Three Coulomb attractions of strengths 1, 2 and 1 between masses 1, 3 and 3

In the 3D continuum (ħ = 1), three particles with masses 1, 3 and 3 have
H = p₁²/2 + p₂²/6 + p₃²/6 − 1/r₁₂ − 2/r₁₃ − 1/r₂₃.
E is the bottom of the spectrum at zero total momentum, with no exchange symmetry imposed.

Final and intermediate bounds are rounded outwards (lower ones down, upper ones up), with their coefficients rounded in the safe direction and the minima after the result to the nearest. Gaps come from the printed bounds.

1. Pairs. If the momentum k is conjugate to a separation r, then ak² − g/r is a hydrogen atom, so at least −g²/(4a). A sum of such terms is at least the sum of their minima. If each particle splits its kinetic energy equally among its pairs, they get a = 1/3, 1/3, 1/6, and E ≥ −(1/(1/3) + 4/(1/3) + 1/(1/6))/4 = −5.25.

2. Pairs at zero total momentum. Each of these momenta is conjugate to its pair's separation, and is squared using p₁ + p₂ + p₃ = 0:
k₁₂ = 0.6p₁ − 0.4p₂, k₁₂² = 0.6p₁² + 0.4p₂² − 0.24p₃²
k₁₃ = 0.7p₁ − 0.3p₃, k₁₃² = 0.7p₁² − 0.21p₂² + 0.3p₃²
k₂₃ = 2p₂/3 − p₃/3, k₂₃² = −2p₁²/9 + 2p₂²/3 + p₃²/3
The kinetic energy is at least 0.3k₁₂² + 0.532k₁₃² + 0.237k₂₃², term by term:
p₁²: 0.6·0.3 + 0.7·0.532 − (2/9)·0.237 ≤ 1/2
p₂²: 0.4·0.3 − 0.21·0.532 + (2/3)·0.237 ≤ 1/6
p₃²: −0.24·0.3 + 0.3·0.532 + (1/3)·0.237 ≤ 1/6
So E ≥ −(1/0.3 + 4/0.532 + 1/0.237)/4 ≥ −3.768.

3. Local energy. The positive ψ = exp(−3r₁₂/4 − 3r₁₃/2 − 3r₂₃/2) cancels every 1/r, and by Barta's inequality E is at least the least value of
Hψ/ψ = −3/8 − 3/2 − 3/4 − (9/8)·cos θ₁ − (3/8)·cos θ₂ − (3/4)·cos θ₃,
where θᵢ is the triangle's angle at i. With unit vectors eᵢ along the opposite sides, taken round the triangle, Σ wᵢ cos θᵢ = w₁w₂w₃(Σ 1/wᵢ² − |Σ eᵢ/wᵢ|²)/2. Here that vector's length is at least 8/3 − 8/9 − 4/3 ≥ 0, so the cosine terms are largest on a line with particle 2 in the middle, where they give 9/8 + 3/4 − 3/8 = 3/2. So E ≥ −4.125.

4. A trial state. Any state's mean energy bounds E from above. Put r₁₂ = x + y, r₁₃ = x + z, r₂₃ = y + z, with volume r₁₂r₁₃r₂₃ dx dy dz. For the weight exp(−αx − βy − γz), let Π = αβγ. In units of 1/Π³, the overlap (the integral of 1) is 2(α + β + γ)(αβ + αγ + βγ) − 4Π, and the integral of 1/r₁₂ is 2α²β² + (α + β + γ)Π. By parts, ψ = e^(−F) has ⟨p²⟩ = ⟨∇²F⟩/2. Take ψ = exp(−3r₁₂/2 − 5r₁₃/2 − 3r₂₃).
ψ² has (α, β, γ) = (8, 9, 11), Π = 792 and overlap 2·28·259 − 4·792 = 11336. 1/r₁₂ gives 2·72² + 22176 = 32544, 1/r₁₃ gives 2·88² + 22176 = 37664 and 1/r₂₃ gives 2·99² + 22176 = 41778.
Then p₁² gives (3/2)·32544 + (5/2)·37664 = 142976, p₂² gives (3/2)·32544 + 3·41778 = 174150 and p₃² gives (5/2)·37664 + 3·41778 = 219494. The kinetic energy is (1/2)·142976 + (1/6)·174150 + (1/6)·219494 = 411286/3 and the net attraction is 32544 + 2·37664 + 41778 = 149650.
Multiplying the exponents by λ gives ⟨H⟩ ≤ 12.094λ² − 13.201λ. At λ ≈ 0.5458, E ≤ −13.201²/(4·12.094) ≤ −3.602.

Result: −3.768 ≤ E ≤ −3.602. Relative to the trial state's total binding, 3.602, the gaps are 45.8% (equal shares), 4.6% (tuned shares) and 14.5% (local energy). A large basis gives −3.609 (uncertified), 0.159 above the lower bound and 0.007 below the upper.

Since ⟨k²⟩ ≥ ⟨1/r⟩², step 2 also shows that the true ground state has Σ a(⟨1/r⟩ − g/(2a))² ≤ 3.768 − 3.602 = 0.166. Hence
⟨1/r₁₂⟩ lies within √(0.166/0.3) of 1/(2·0.3), so between 0.92 and 2.42; the trial state has 1.57.
⟨1/r₁₃⟩ lies within √(0.166/0.532) of 2/(2·0.532), so between 1.32 and 2.44; the trial state has 1.81.
⟨1/r₂₃⟩ lies within √(0.166/0.237) of 1/(2·0.237), so between 1.27 and 2.95; the trial state has 2.01.

Second case. Three particles with masses 1, 3 and 3 have
H = p₁²/2 + p₂²/6 + p₃²/6 − 1/r₁₂ − 2/r₁₃ − 3/r₂₃.

1. Pairs. If each particle splits its kinetic energy equally among its pairs, they get a = 1/3, 1/3, 1/6, and E ≥ −(1/(1/3) + 4/(1/3) + 9/(1/6))/4 = −17.25.

2. Pairs at zero total momentum.
k₁₂ = 0.9p₁ − p₂/10, k₁₂² = 0.9p₁² + p₂²/10 − 0.09p₃²
k₁₃ = 0.9p₁ − p₃/10, k₁₃² = 0.9p₁² − 0.09p₂² + p₃²/10
k₂₃ = 0.56p₂ − 0.44p₃, k₂₃² = −0.2464p₁² + 0.56p₂² + 0.44p₃²
The kinetic energy is at least 0.217k₁₂² + 0.427k₁₃² + 0.326k₂₃², term by term:
p₁²: 0.9·0.217 + 0.9·0.427 − 0.2464·0.326 ≤ 1/2
p₂²: 0.1·0.217 − 0.09·0.427 + 0.56·0.326 ≤ 1/6
p₃²: −0.09·0.217 + 0.1·0.427 + 0.44·0.326 ≤ 1/6
So E ≥ −(1/0.217 + 4/0.427 + 9/0.326)/4 ≥ −10.396.

3. Local energy. The positive ψ = exp(−3r₁₂/4 − 3r₁₃/2 − 9r₂₃/2) cancels every 1/r, and by Barta's inequality E is at least the least value of
Hψ/ψ = −3/8 − 3/2 − 27/4 − (9/8)·cos θ₁ − (9/8)·cos θ₂ − (9/4)·cos θ₃,
where θᵢ is the triangle's angle at i. Dropping the square leaves ((9/4)·(9/8)/(9/8) + (9/4)·(9/8)/(9/8) + (9/8)·(9/8)/(9/4))/2 = 81/32. So E ≥ −11.157.

4. A trial state. Take ψ = exp(−r₁₂ − 3r₁₃/2 − 9r₂₃/2).
ψ² has (α, β, γ) = (5, 11, 12), Π = 660 and overlap 2·28·247 − 4·660 = 11192. 1/r₁₂ gives 2·55² + 18480 = 24530, 1/r₁₃ gives 2·60² + 18480 = 25680 and 1/r₂₃ gives 2·132² + 18480 = 53328.
Then p₁² gives 24530 + (3/2)·25680 = 63050, p₂² gives 24530 + (9/2)·53328 = 264506 and p₃² gives (3/2)·25680 + (9/2)·53328 = 278496. The kinetic energy is (1/2)·63050 + (1/6)·264506 + (1/6)·278496 = 366076/3 and the net attraction is 24530 + 2·25680 + 3·53328 = 235874.
Multiplying the exponents by λ gives ⟨H⟩ ≤ 10.9030λ² − 21.0752λ. At λ ≈ 0.9665, E ≤ −21.0752²/(4·10.9030) ≤ −10.184.

Result: −10.396 ≤ E ≤ −10.184. Relative to the trial state's total binding, 10.184, the gaps are 69.4% (equal shares), 2.1% (tuned shares) and 9.6% (local energy). A large basis gives −10.194 (uncertified).

In the trial state at λ = 0.9665, ⟨p₁²⟩ ≈ 5.26237, ⟨p₂²⟩ ≈ 22.0766 and ⟨p₃²⟩ ≈ 23.2442. The pair terms of step 2 then average:
12: 0.217·4.85182 − 2.11832 ≈ −1.065, against the minimum −1.152
13: 0.427·5.07366 − 2·2.21763 ≈ −2.269, against the minimum −2.342
23: 0.326·21.2937 − 3·4.60521 ≈ −6.874, against the minimum −6.902

Third case. Three particles with masses 1, 3 and 3 have
H = p₁²/2 + p₂²/6 + p₃²/6 − 1/r₁₂ − 3/r₁₃ − 3/r₂₃.

1. Pairs. If each particle splits its kinetic energy equally among its pairs, they get a = 1/3, 1/3, 1/6, and E ≥ −(1/(1/3) + 9/(1/3) + 9/(1/6))/4 = −21.

2. Pairs at zero total momentum.
k₁₂ = 0.8p₁ − p₂/5, k₁₂² = 0.8p₁² + p₂²/5 − 0.16p₃²
k₁₃ = 5p₁/6 − p₃/6, k₁₃² = 5p₁²/6 − 5p₂²/36 + p₃²/6
k₂₃ = 0.65p₂ − 0.35p₃, k₂₃² = −0.2275p₁² + 0.65p₂² + 0.35p₃²
The kinetic energy is at least 0.178k₁₂² + 0.514k₁₃² + 0.311k₂₃², term by term:
p₁²: 0.8·0.178 + (5/6)·0.514 − 0.2275·0.311 ≤ 1/2
p₂²: 0.2·0.178 − (5/36)·0.514 + 0.65·0.311 ≤ 1/6
p₃²: −0.16·0.178 + (1/6)·0.514 + 0.35·0.311 ≤ 1/6
So E ≥ −(1/0.178 + 9/0.514 + 9/0.311)/4 ≥ −13.02.

3. Local energy. The positive ψ = exp(−3r₁₂/4 − 9r₁₃/4 − 9r₂₃/2) cancels every 1/r, and by Barta's inequality E is at least the least value of
Hψ/ψ = −3/8 − 27/8 − 27/4 − (27/16)·cos θ₁ − (9/8)·cos θ₂ − (27/8)·cos θ₃,
where θᵢ is the triangle's angle at i. With unit vectors eᵢ along the opposite sides, taken round the triangle, Σ wᵢ cos θᵢ = w₁w₂w₃(Σ 1/wᵢ² − |Σ eᵢ/wᵢ|²)/2. Here that vector's length is at least 8/9 − 8/27 − 16/27 ≥ 0, so the cosine terms are largest on a line with particle 2 in the middle, where they give 27/8 + 27/16 − 9/8 = 63/16. So E ≥ −14.44.

4. A trial state. Take ψ = exp(−r₁₂ − 3r₁₃/2 − 7r₂₃/2).
ψ² has (α, β, γ) = (5, 9, 10), Π = 450 and overlap 2·24·185 − 4·450 = 7080. 1/r₁₂ gives 2·45² + 10800 = 14850, 1/r₁₃ gives 2·50² + 10800 = 15800 and 1/r₂₃ gives 2·90² + 10800 = 27000.
Then p₁² gives 14850 + (3/2)·15800 = 38550, p₂² gives 14850 + (7/2)·27000 = 109350 and p₃² gives (3/2)·15800 + (7/2)·27000 = 118200. The kinetic energy is (1/2)·38550 + (1/6)·109350 + (1/6)·118200 = 57200 and the net attraction is 14850 + 3·15800 + 3·27000 = 143250.
Multiplying the exponents by λ gives ⟨H⟩ ≤ 8.0791λ² − 20.233λ. At λ ≈ 1.252, E ≤ −20.233²/(4·8.0791) ≤ −12.66.

Result: −13.02 ≤ E ≤ −12.66. Relative to the trial state's total binding, 12.66, the gaps are 65.9% (equal shares), 2.8% (tuned shares) and 14.1% (local energy). A large basis gives −12.69 (uncertified).

Since ⟨k²⟩ ≥ ⟨1/r⟩², step 2 also shows that the true ground state has Σ a(⟨1/r⟩ − g/(2a))² ≤ 13.02 − 12.66 = 0.36. Hence
⟨1/r₁₂⟩ lies within √(0.36/0.178) of 1/(2·0.178), so between 1.38 and 4.24; the trial state has 2.63.
⟨1/r₁₃⟩ lies within √(0.36/0.514) of 3/(2·0.514), so between 2.08 and 3.76; the trial state has 2.79.
⟨1/r₂₃⟩ lies within √(0.36/0.311) of 3/(2·0.311), so between 3.74 and 5.90; the trial state has 4.77.